Delsarte–Yudin bounds for 70 particles on the sphere S³ with the Riesz repulsion 1/r⁴

N = 70 classical particles lie on the unit sphere in ℝ⁴, and r is the chord between two. The energy E sums 1/r⁴ over all 2415 pairs, and E₀ is its minimum.

Bounds are rounded outwards (lower ones down, upper ones up). Gaps come from the printed bounds, and shares of the gap are rounded so that they add up.

With t = x·y = 1 − r²/2, a pair has f(t) = 1/(2 − 2t)². The zonal polynomials of S³ are P₁ = t, P₂ = (4t² − 1)/3, P₃ = 2t³ − t, P₄ = (16t⁴ − 12t² + 1)/5, P₅ = (16t⁵ − 16t³ + 3t)/3, P₆ = (64t⁶ − 80t⁴ + 24t² − 1)/7, P₇ = 16t⁷ − 24t⁵ + 10t³ − t, … By the addition theorem, each structure factor S_k = 1 + (1/35) Σ_pairs P_k(t) is a sum of squares. For h = Σ c_k P_k,
E = 2450 c₀ − 35 h(1) + Σ_pairs (f − h) + 35 Σ_(k≥1) c_k S_k,
so E₀ ≥ 2450 c₀ − 35 h(1) if h ≤ f and c₁, c₂, … ≥ 0.

Where should h touch f? The uniform moments are ⟨t^j⟩ = 0, 1/4, 0, 1/8, 0, 5/64, 0, 7/128, 0, … If S₁ to S_m vanished, a particle's 69 partners would have Σ t^j = 70⟨t^j⟩ − 1 = −1, 33/2, −1, 31/4, −1, 143/32, −1, 181/64, −1, … up to j = m. Rule m, the Gauss or Radau quadrature for these sums, puts w partners at each root t of a polynomial. As f's derivatives are nonnegative, its Hermite interpolant there is an h ≤ f. Each has c_k ≥ 0, and proves E₀ ≥ 35 Σ w f. The last column is the rule's own 1 + Σ w P_(m+1)(t), which no real configuration can make negative. All entries are calculated from the unrounded t and w.
m | polynomial | t (w) | f(t) | lower bound | S_(m+1)
1 | 69t + 1 | −0.014 (69) | 0.2429 | 586 | −22
2 | (t + 1)(136t − 31) | −1 (13.62), 0.228 (55.38) | 0.06250, 0.4194 | 842 | −24
3 | 130t² + 6t − 31 | −0.512 (33.89), 0.466 (35.11) | 0.1094, 0.8760 | 1206 | −12
4 | (t + 1)(186t² − 50t − 31) | −1 (4.78), −0.295 (37.75), 0.564 (26.47) | 0.06250, 0.1490, 1.316 | 1426 | −13
5 | 56t³ + 6t² − 26t − 1 | −0.719 (16.54), −0.038 (33.72), 0.650 (18.74) | 0.08464, 0.2319, 2.038 | 1659 | −7.1
6 | (t + 1)(80t³ − 18t² − 30t + 3) | −1 (2.15), −0.562 (21.73), 0.097 (29.96), 0.690 (15.16) | 0.06250, 0.1025, 0.3065, 2.598 | 1782 | −6.6
7 | 64t⁴ + 16t³ − 42t² − 6t + 3 | −0.824 (8.57), −0.362 (23.05), 0.218 (24.87), 0.719 (12.51) | 0.07511, 0.1347, 0.4092, 3.156 | 1869.3 | −2.9
8 | (t + 1)(80t⁴ − 48t² + 3) | −1 (1), −0.727 (11.65), −0.266 (22.35), 0.266 (22.35), 0.727 (11.65) | 0.06250, 0.08378, 0.1559, 0.4643, 3.365 | 1893.7 | 0
The rule for m = 9 is the same. Rule 8 has S₁₀ = 8.9, S₁₁ = 0, S₁₂ = −2.4, S₁₃ = 0, S₁₄ = 1.8.

For an explicit h of degree 7, round the nodes to −0.8, −0.8, −0.4, −0.4, 0.2, 0.2, 0.7, 0.7 (doubled where h is tangent). Calculated unrounded and shown to 4 decimals, f's divided differences are
order 0: 0.0772, 0.0772, 0.1276, 0.1276, 0.3906, 0.3906, 2.7778, 2.7778
order 1: 0.0857, 0.126, 0.1822, 0.4385, 0.9766, 4.7743, 18.5185
order 2: 0.1006, 0.1406, 0.4271, 0.8968, 7.5955, 27.4884
order 3: 0.1, 0.2865, 0.783, 6.0897, 39.7859
order 4: 0.1865, 0.4965, 4.8243, 30.6329
order 5: 0.31, 2.8852, 23.4624
order 6: 1.7168, 13.7181
order 7: 8.0009
h = 0.0772 + 0.0857(t + 0.8) + 0.1006(t + 0.8)² + 0.1(t + 0.8)²(t + 0.4) + 0.1865(t + 0.8)²(t + 0.4)² + 0.31(t + 0.8)²(t + 0.4)²(t − 0.2) + 1.7168(t + 0.8)²(t + 0.4)²(t − 0.2)² + 8.0009(t + 0.8)²(t + 0.4)²(t − 0.2)²(t − 0.7)
= 0.2326 + 0.5746t + 1.1879t² − 0.0536t³ − 3.3807t⁴ + 1.8234t⁵ + 12.1179t⁶ + 8.0009t⁷
= 1.0537 + 2.8678 P₁ + 4.1016 P₂ + 4.3853 P₃ + 3.6771 P₄ + 2.5921 P₅ + 1.3254 P₆ + 0.5001 P₇.
Here f − h = (t + 0.8)²(t + 0.4)²(t − 0.2)²(t − 0.7)² f⁽⁸⁾(ξ)/40320 ≥ 0, h(1) = 20.503 and E₀ ≥ 1863.

Rule 8 violates S₁₂ ≥ 0. Linear programs go further, with h ≤ f proved in interval arithmetic.
degree | k > 8 held at S_k ≈ 0 | nearest shells t (w) with w ≥ 0.01, uncertified | lower bound | next S_k ≤ −0.002 (k ≤ 26) | seconds
12 | 12 | −0.163 (13.94), 0.281 (21.03), 0.729 (11.48) | 1897.3 | S₁₃ = −1.7 | 0.09
13 | 11, 12, 13 | −0.042 (8.99), 0.295 (19.49), 0.73 (11.38) | 1899.1 | S₁₄ = −1.3 | 0.08
14 | 11, 12, 13, 14 | 0.043 (8.78), 0.309 (17.57), 0.731 (11.29) | 1900.5 | S₁₅ = −0.72 | 0.1
15 | 11, 12, 13, 14, 15 | 0.082 (9.07), 0.317 (16.39), 0.731 (11.26) | 1901.0 | S₁₉ = −0.65 | 0.1
26 | 11, 12, 13, 14, 15, 19, 24 | 0.098 (8.94), 0.319 (15.98), 0.731 (11.25) | 1901.1 | – | 0.2

The best of 1000 numerical descents has, numerically, 70 inequivalent sites, with t from −0.999 to 0.778. Its verified energy gives 1901.1 ≤ E₀ ≤ 1927.5. Relative to the upper bound, the gap is 70% at degree 1, 56% at 2, 37% at 3, 26% at 4, 14% at 5, 7.5% at 6, 3.0% at 7, 1.8% at 8, 1.6% at 12, 1.5% at 13, 1.4% at 14, 1.4% at 15 and 1.4% at 26.

Of the remaining gap of 26.4, Σ (f − h) supplies 52.1% (all shares are uncertified, and from unrounded values). Here the trial's pairs are assigned to the relaxed optimum's nearest shell in t:
r | partners, relaxed | partners, trial | share of gap
0.734 | 11.3 | 11.6 | 46.1%
1.167 | 16.0 | 14.8 | 4.4%
1.343 | 8.94 | 10.09 | 0.1%
1.568 | 8.55 | 8.31 | under 0.1%
1.634 | 11.7 | 11.14 | under 0.1%
1.797 | 3.48 | 5.03 | under 0.1%
1.880 | 8.15 | 6.91 | 0.7%
1.997 | 0.90 | 1.11 | 0.8%
The S_k supply 47.9%, with 15.1% from those that the next table leaves out. Forbidding P_k at degree 26 adds the last column to the relative gap. A 0 means zero within the solvers' tolerance.
k | c_k | relaxed S_k | trial S_k | share of gap | loss
1 | 3.18 | 0 | 0.00010 | 0.1% | 86%
2 | 4.69 | 0 | 0.0016 | 1.0% | 63%
6 | 2.16 | 0 | 0.0095 | 2.7% | 12%
7 | 1.02 | 0 | 0.031 | 4.2% | 5.3%
8 | 0.299 | 0 | 0.16 | 6.2% | 0.83%
9 | 0 | 1.1 | 2.3 | 0% | 0
10 | 0 | 6.6 | 3.9 | 0% | 0
11 | 0.0883 | 0 | 0.70 | 8.2% | 0.062%
12 | 0.156 | 0 | 0.50 | 10.4% | 0.23%

No slack term can exceed the gap, so a ground state has every r ≥ 0.39 (by interval bounds on the last f − h; the trial's least is 0.666) and S₁ ≤ 26.4/(35c₁) ≤ 0.24, or |Σx| ≤ 4.1.